Replacing the long-range repulsion in a C₁₁H₁₁ radical with one hexagon by a short-range lower bound

The molecule is C₁₁H₁₁, with the SMILES [CH2]C(=C)C=C1C=CC(=C)C=C1. Its 11 carbons, numbered in that order, have one π orbital each, and the 11 bonds are 1–2–3, 4–5–6–7–8–9, 10–11, 2–4, 5–11 and 8–10. The Hamiltonian is H = −t Σ hᵢⱼ + U Σ nᵢ↑nᵢ↓ + Σ Vᵢⱼ(nᵢ − 1)(nⱼ − 1), where hᵢⱼ = Σσ (c†ᵢσ cⱼσ + h.c.) hops along a bond. Here t = 2.4 eV and U = 11.13 eV. The geometry is idealized as flat, with bonds of 1.4 Å, regular rings, radial bonds from the rings and 120° angles in the chains; 1–2–4–5 and 2–4–5–11 are trans. The last sum has each pair of atoms once. At r Å apart, Vᵢⱼ is the Mataga–Nishimoto form U/(1 + Ur/14.4) rounded to 0.01 eV, which at the shortest distances gives 5.35 eV at 1.40 Å, 3.87 eV at 2.425 Å and 3.52 eV at 2.80 Å.

E₀ is the lowest energy of this finite Pariser–Parr–Pople model with 11 π electrons. How much of the repulsion can a short-range model keep, while staying below it as an operator?

Bounds are rounded outwards (lower ones down, upper ones up), and the uniform repulsion W is rounded down. Errors come from the printed numbers.

Up to one-body terms the repulsion is ½Σᵢⱼ Vᵢⱼnᵢnⱼ, with Vᵢᵢ = U. Some of its rows are:
atom 1: 11.13, 5.35, 3.87, 3.87, 2.88, 2.62, 2.09, 1.87, 1.58, 1.95, 2.34
atom 2: 5.35, 11.13, 5.35, 5.35, 3.87, 3.52, 2.62, 2.27, 1.87, 2.34, 2.88
atom 3: 3.87, 5.35, 11.13, 3.87, 3.52, 3.87, 2.88, 2.34, 1.95, 2.27, 2.62
atom 4: 3.87, 5.35, 3.87, 11.13, 5.35, 3.87, 2.88, 2.62, 2.09, 2.88, 3.87
atom 5: 2.88, 3.87, 3.52, 5.35, 11.13, 5.35, 3.87, 3.52, 2.62, 3.87, 5.35
atom 6: 2.62, 3.52, 3.87, 3.87, 5.35, 11.13, 5.35, 3.87, 2.88, 3.52, 3.87

Put xᵢ = nᵢ − 1, so that Σxᵢ = 0; all eigenvalues below are on such neutral vectors. If V − W is positive semidefinite on them, dropping ½x·(V − W)x can only lower the energy. This is Onsager's argument, and it leaves the repulsion W and a one-body potential. The simpler model's ground state, tried in the full H, also gives an upper bound. A uniform on-site W can be as large as V's least eigenvalue, 4.547 eV, whose charge pattern is (0.04, −0.17, 0.03, 0.25, −0.50, 0.37, −0.34, 0.41, −0.11, −0.32, 0.34). With W = 4.54 eV, the dropped term's mean in H's numerical ground state is spread over V's eigenvectors as follows.

eigenvalue v | ⟨x²⟩ along it | ½(v − 4.54)⟨x²⟩
4.547 | 0.5797 | 0.002
4.856 | 0.4832 | 0.076
5.093 | 0.4347 | 0.120
5.397 | 0.4749 | 0.203
6.123 | 0.3546 | 0.281
7.033 | 0.1941 | 0.242
7.273 | 0.1972 | 0.269
9.187 | 0.1429 | 0.332
10.399 | 0.1309 | 0.383
16.352 | 0.0513 | 0.303

A small semidefinite program then chooses, for each of three ranges, a W that is positive semidefinite on neutral vectors and makes that mean nearly least, and V − W ⪰ 0 is checked exactly after rounding. The longest-ranged W is not shown. The table has each entry where some W isn't 0.

atom or pair | V | W on-site | W up to one bond
1 | 11.13 | 7.31 | 7.01
2 | 11.13 | 3.61 | 7.32
3 | 11.13 | 6.63 | 6.44
4 | 11.13 | 5.78 | 5.78
5 | 11.13 | 3.76 | 5.01
6 | 11.13 | 4.54 | 6.11
7 | 11.13 | 5.25 | 6.91
8 | 11.13 | 3.50 | 4.78
9 | 11.13 | 7.14 | 6.28
10 | 11.13 | 5.02 | 7.06
11 | 11.13 | 5.05 | 7.11
1–2 | 5.35 | 0 | 1.76
2–3 | 5.35 | 0 | 1.36
2–4 | 5.35 | 0 | 1.15
4–5 | 5.35 | 0 | 0.35
5–6 | 5.35 | 0 | 0.45
5–11 | 5.35 | 0 | 0.68
6–7 | 5.35 | 0 | 1.24
7–8 | 5.35 | 0 | 0.57
8–9 | 5.35 | 0 | −0.05
8–10 | 5.35 | 0 | 0.62
10–11 | 5.35 | 0 | 1.69

Each interacting model's energy is certified by Barta's inequality in Lieb's cone of spin-reflection-positive states, in about 0.8 s. The best determinant found gives −17.443 eV, which is 1.799 eV above the last row's upper bound. Errors are measured from that bound, as shares of this correlation energy.

W | largest eigenvalue of V − W | dropped term's mean in H's state | Σ⟨nᵢ↑nᵢ↓⟩ in the simpler model | E₀ ≥ | E₀ ≤ | lower bound's error
none (Hartree) | 16.35 | 9.121 | 2.62 | −31.733 | −15.268 | 694%
uniform on-site | 11.81 | 2.211 | 1.79 | −21.766 | −18.853 | 140%
on-site | 11.16 | 1.608 | 1.68 | −21.058 | −18.992 | 101%
up to one bond | 8.59 | 0.816 | 1.62 | −20.130 | −19.155 | 49%
up to two bonds | 2.41 | 0.346 | 1.56 | −19.599 | −19.231 | 20%
all of V | 0.00 | 0.000 | 1.52 | −19.243 | −19.242 | –

Cutting V off in the fluctuations x, while keeping the one-body potential, isn't safe. Taking U alone or U and the bonds' Vᵢⱼ as W leaves least eigenvalues of −6.58 and −8.82 eV in V − W, and gives energies of about −13.196 and −19.370 eV, the first of which is above E₀.